Freezing one spin at a time: a lower bound for a C₁₆H₁₄ dication with two hexagons in the Hubbard model

The neutral parent is C₁₆H₁₄, with the SMILES C=C(C=Cc1ccccc1)c1ccccc1. Its 16 carbons, numbered in that order, have one π orbital each, and the 17 bonds are 1–2–…–10, 11–12–13–14–15–16, 2–11, 5–10 and 11–16. The Hamiltonian is H = −t Σ hᵢⱼ + U Σ nᵢ↑nᵢ↓, where hᵢⱼ = Σσ (c†ᵢσ cⱼσ + h.c.) hops along a bond. Here t = 1 and U = 2, so energies are in units of t.

We bound E₀, the lowest energy of this finite lattice model with 14 π electrons, from below using only 16×16 matrices.

Bounds are rounded outwards (lower ones down, upper ones up), unless marked “about”. Gaps and percentages come from the printed numbers.

The Hückel levels are ±2.247, ±2.112, ±1.684, ±1.312, ±1 (twice), ±0.855 and ±0.446, so 14 free electrons close a shell below a gap of 0.409. Minimizing the one-body part and the interaction separately gives about −20.42. From above, the best determinant found, which breaks spin symmetry with |n↑ − n↓| up to 0.40, gives −14.161 and a matrix-product state of bond dimension 200 gives E₀ ≤ −15.126, a correlation energy of 0.965.

Every multiplet has a state with seven electrons of each spin. Write H = H↑ + H↓, where H↑ has the up spins' one-body terms and half of the interaction. The down electrons don't move in H↑ (a Falicov–Kimball model), so its minimum is found by freezing them on seven atoms, raising those by 1, and filling the lowest seven levels. H↓ has the same minimum. There are 11,440 patterns, in 4,308 symmetry classes, and all were bounded in interval arithmetic in 0.5 s. These are the lowest eight and the highest two. A bond is cut if just one of its ends holds a frozen electron.

frozen on | equivalent patterns | bonds cut | moving electrons there | energy ≥
{1, 3, 4, 6, 8, 10, 13} | 2 | 11 | 1.69 | −8.0466
{1, 3, 4, 6, 8, 10, 11} | 1 | 12 | 1.70 | −8.0420
{1, 3, 4, 6, 8, 10, 12} | 2 | 11 | 1.72 | −8.0392
{1, 3, 4, 6, 8, 10, 14} | 1 | 11 | 1.72 | −8.0387
{1, 3, 4, 6, 10, 13, 15} | 1 | 11 | 1.70 | −8.0102
{1, 3, 4, 6, 8, 13, 15} | 2 | 11 | 1.72 | −8.0058
{1, 3, 4, 6, 10, 11, 13} | 2 | 12 | 1.71 | −8.0045
{1, 2, 4, 6, 8, 10, 12} | 2 | 12 | 1.73 | −8.0028
{5, 6, 7, 11, 12, 13, 16} | 4 | 6 | 2.46 | −7.2683
{6, 7, 8, 11, 12, 13, 16} | 4 | 5 | 2.47 | −7.2603

With {1, 3, 4, 6, 8, 10, 13} frozen, the filled levels are −2.099, −1.685, −1.389, −0.930, −0.758, −0.618 and −0.568, and the next is 0.396. Before rounding, the filled levels add up to the table's first energy, so E₀ ≥ 2×(−8.0466) = −16.0932. That closes 82% of the distance from −20.42 to the upper bound and leaves 100% of the correlation energy.

Nothing yet makes the frozen and the moving electrons share one density, as the two spins do at Sᶻ = 0 in any multiplet. Adding Σ wᵢ(nᵢ↑ − nᵢ↓) to H↑ and subtracting it from H↓ leaves H unchanged, and keeps the halves mirror images. A moving electron now pays wᵢ and a frozen one −wᵢ. The table gives mean densities per spin and atom for the pattern above, each rounded on its own, and tuned values of w, with w₁ = 0.

equivalent atoms | frozen | moving | trial state | w
1 | 1 | 0.14 | 0.30 | 0
2 | 0 | 0.60 | 0.41 | 0.14
3 | 1 | 0.22 | 0.37 | 0.08
4 | 1 | 0.20 | 0.38 | 0.08
5 | 0 | 0.62 | 0.43 | 0.14
6, 10 | 1 | 0.27 | 0.44 | 0.13
7, 9 | 0 | 0.68 | 0.47 | 0.15
8 | 1 | 0.28 | 0.41 | 0.13
11 | 0 | 0.49 | 0.48 | 0.17
12, 16 | 0 | 0.58 | 0.48 | 0.14
13, 15 | 1/2 | 0.41 | 0.49 | 0.16
14 | 0 | 0.58 | 0.47 | 0.14

lowest patterns now | bonds cut | filled levels' sum ≥ | Σw over the pattern | energy ≥
{3, 5, 6, 8, 9, 13, 15} | 11 | −6.8553 | 0.95 | −7.8053
{3, 5, 6, 8, 9, 11, 13} | 12 | −6.8445 | 0.96 | −7.8045
{2, 7, 9, 12, 13, 15, 16} | 11 | −6.7641 | 1.04 | −7.8041
{1, 2, 4, 6, 12, 14, 16} | 12 | −7.0306 | 0.77 | −7.8006
{3, 4, 6, 8, 10, 13, 15} | 12 | −6.9299 | 0.87 | −7.7999
{3, 4, 6, 8, 10, 11, 13} | 13 | −6.9195 | 0.88 | −7.7995

So E₀ ≥ 2×(−7.8053) = −15.6106, and the gap shrinks by 50%, to 50% of the correlation energy. For other U and electron numbers N the same steps give:

U | N | a lowest pattern at w = 0 | bonds cut | E₀ ≥ | with tuned w | E₀ ≤ (determinant)
−4 | 14 | {3, 5, 7, 9, 11, 13, 15} | 16 | −38.799 | −38.518 | −35.520
0.5 | 14 | {1, 2, 3, 4, 6, 8, 10} | 8 | −19.159 | −18.948 | −18.840
4 | 14 | {1, 3, 4, 6, 8, 10, 13} | 11 | −13.419 | −12.884 | −9.552
8 | 14 | {1, 3, 4, 6, 8, 10, 13} | 11 | −10.664 | −10.136 | −6.249
16 | 14 | {1, 3, 7, 8, 9, 13, 15} | 9 | −8.808 | −8.335 | −4.780
2 | 12 | {1, 4, 6, 7, 9, 10} | 7 | −16.168 | −15.721 | −14.179
2 | 16 | {1, 3, 5, 7, 9, 11, 13, 15} | 17 | −15.061 | −15.061 | −13.332